A band-filling lower bound for the Hubbard model on the chain of face-sharing octahedra at n = 1

Spin-½ electrons move on an infinite one-dimensional lattice with sites A, B and C in each cell. Each cell's bonds, with the far end's cell offset in brackets, are of two types:
  α (in triangles): A–B, A–C, B–C, with t = 1
  β (between triangles): A–B(1), A–C(1), B–A(1), B–C(1), C–A(1), C–B(1), with t = 0.25
Each site has six bonds.

  H = −Σ_bonds t T_ij + Σ_sites U d_i,

with T_ij = Σ_σ (c†_iσ c_jσ + h.c.), n_i = n_i↑ + n_i↓ and d_i = n_i↑ n_i↓. Here U = 4. There is n = 1 electron per site, and e is the ground-state energy per site. How well does Pauli's principle for the Hubbard operators bound e?

Bounds are rounded outwards (lower ones down, upper ones up). Gaps and percentages come from the printed numbers.

All sites are equivalent, so a ground state averaged over lattice symmetries and spin rotations has ⟨n_iσ⟩ = 1/2. Split c_σ into ξ_σ = c_σ(1 − n_−σ) and η_σ = c_σ n_−σ. Their mean anticommutators are 1/2 and 1/2, with no cross term. On a site Σ_σ η†η = 2d and ξ†η = 0, so for any μ and λ, H − μN is a quadratic form in (ξ, η). Each level ε of the hopping matrix gives it the block [[ε − μ, ε − λ], [ε − λ, ε − μ + 2]]. Since 0 ≤ A†A ≤ {A, A†} for any sum A of these operators, the matching block of occupations lies between 0 and diag(1/2, 1/2). Its least energy f is the sum of the negative eigenvalues of that diagonal matrix times the form's block. They solve E² − τE + D = 0, with τ the product's trace and D its determinant. With both spins,
  e ≥ μ + 2 avg f(ε),
where avg is the mean over the levels.

At wave number k the levels solve ε³ − (3.375 + 3 cos k + 0.375 cos 2k)ε + 2.75 + 3.1875 cos k + 0.75 cos 2k + 0.0625 cos 3k = 0. Let w sum the products of t over the walks of j steps from A to each site. By j:
    1: 1 on B, C; 0.25 on B(−1), C(−1), B(1), C(1). Σw² = 2.25.
    2: 2.25 on A; 1.125 on B, C; 1 on A(−1), A(1); 0.5 on B(−1), C(−1), B(1), C(1); 0.125 on A(−2), A(2); 0.0625 on B(−2), C(−2), B(2), C(2). Σw² = 10.640625.
The moment M_j = avg ε^j is (−1)^j w at the start, and M_2j = Σw². These and longer walks give M_1 = 0, M_2 = 2.25, M_3 = −2.75, M_4 = 10.640625, M_5 ≈ −23.672, M_6 = 36399/512, M_7 ≈ −188.14 and M_8 ≈ 539.94. Numbers marked ≈ are rounded from exact fractions, which the later steps use.

A site's |t| add up to 3, so x = ε/3 lies in [−1, 1], and any polynomial p(x) ≤ f there gives a bound. It suffices that p ≤ 0, p ≤ τ and p² − τp + D ≥ 0, which exact root isolation confirms. The mean of x^j is M_j/3^j, shown rounded where it is long.
  μ = 0.9, λ = 0: τ = ε + 0.1, D = 0.05ε − 0.2475, p = −1.248x² + 1.5x − 0.54, and 0.9 + 2(−0.54 − 1.248 × 0.25) gives e ≥ −0.8040.
  μ = 1.1, λ = 0.5: τ = ε − 0.1, D = 0.2ε − 0.31, p = −0.238x⁴ − 0.925x³ − 1.307x² + 2.117x − 0.634, and 1.1 + 2(−0.634 − 1.307 × 0.25 − 0.925 × (−11/108) − 0.238 × 0.13137) gives e ≥ −0.6957.
  μ = 1.4, λ = 0.4: τ = ε − 0.4, D = −0.25, p = 0.076x⁶ + 0.566x⁵ + 0.464x⁴ − 0.88x³ − 1.572x² + 2.005x − 0.754, and 1.4 + 2(−0.754 − 1.572 × 0.25 − 0.88 × (−11/108) + 0.464 × 0.13137 + 0.566 × (−0.097415) + 0.076 × 0.097520) gives e ≥ −0.6883.
For the last, with each entry rounded from its exact value:
ε | τ | D | roots | f | p
−3 | −3.400 | −0.250 | −3.472, 0.072 | −3.472 | −3.477
−2.25 | −2.650 | −0.250 | −2.741, 0.091 | −2.741 | −2.745
−1.5 | −1.900 | −0.250 | −2.024, 0.124 | −2.024 | −2.027
−0.75 | −1.150 | −0.250 | −1.337, 0.187 | −1.337 | −1.338
0 | −0.400 | −0.250 | −0.739, 0.339 | −0.739 | −0.754
0.75 | 0.350 | −0.250 | −0.355, 0.705 | −0.355 | −0.362
1.5 | 1.100 | −0.250 | −0.193, 1.293 | −0.193 | −0.207
2.25 | 1.850 | −0.250 | −0.126, 1.976 | −0.126 | −0.211
3 | 2.600 | −0.250 | −0.093, 2.693 | −0.093 | −0.095

Upper bounds come from trial states. Uncorrelated sites, filled at random so as to minimize just the on-site terms, have energy 0. A Hartree–Fock state in a doubled cell (local spins up to 0.41, hardly any net spin) gives e ≤ −0.3822. Matrix-product states of bond dimension 16, 40 and 100 give e ≤ −0.4538, −0.4584 and −0.4597. A gap is the distance from a lower bound to −0.4597, relative to the energy 0.4597 gained over the uncorrelated sites.

Higher degrees use longer walks:
highest degree allowed | μ | λ | lower bound | gap | seconds
2 | 0.9 | 0 | −0.8040 | 75% | 0.2
4 | 1.1 | 0.5 | −0.6957 | 51% | 0.1
6 | 1.4 | 0.4 | −0.6883 | 50% | 0.1
8 | 1.36 | 0.41 | −0.6768 | 47% | 0.2
12 | 1.5 | 0.42 | −0.6760 | 47% | 0.4
16 | 1.49 | 0.42 | −0.6758 | 47% | 0.4
24 | 1.43 | 0.42 | −0.6758 | 47% | 1

Bounding the two parts of H separately gives −1.1539 for the free band (at degree 24) and 0 for the on-site term, a gap of 151%. The table's last row closes 69% of that. With λ = μ, so that no multiple of ξ†η = 0 is added to H − μ Σ c†c, degree 24 gives −0.8476 in place of −0.6758.

Anderson's bound instead spreads one cell of H − μN over equivalent terms of an operator h on the sites A0 B0 C0 A1 B1 C1, numbered from 1, and takes its lowest level over all particle numbers. Sites are named by position, so B1 is site B of cell 1. The best weights, at μ = 2.95, round to
  h = −3(T_12 + T_13 + T_23 + T_45 + T_46 + T_56)/6 − 1.5(T_15 + T_16 + T_24 + T_26 + T_34 + T_35)/6 + 12(d_1 + d_2 + d_3 + d_4 + d_5 + d_6)/6 − 8.85(n_1 + n_2 + n_3 + n_4 + n_5 + n_6)/6.
With 0, 1, 2, … electrons the lowest levels are about 0.00, −2.98, −5.73, −7.47, −9.04, −9.84, −10.335, −10.333, −10.18, −9.21, −8.25, −6.98, −5.70. The proved minimum gives e ≥ [−10.3353 + 2.95 × 3]/3 = −0.4951.
Below, U varies, and new upper bounds are from mean-field states.
U | separate parts | degree 24 | cluster | upper bound
1 | −1.1539 | −0.9738 | −0.9556 | −0.9000
2 | −1.1539 | −0.8532 | −0.7692 | −0.6630
4 | −1.1539 | −0.6758 | −0.4951 | −0.4597
8 | −1.1539 | −0.4569 | −0.2803 | −0.2050
16 | −1.1539 | −0.2633 | −0.1515 | −0.1047
The cluster beats the degree-24 bound in every row.

Result: −0.4951 ≤ e ≤ −0.4597, a gap of 7.7%. The lower bound comes from the cluster, as worked above. The best mean-field energy found, −0.3822, is too high by 0.0775 to 0.1129.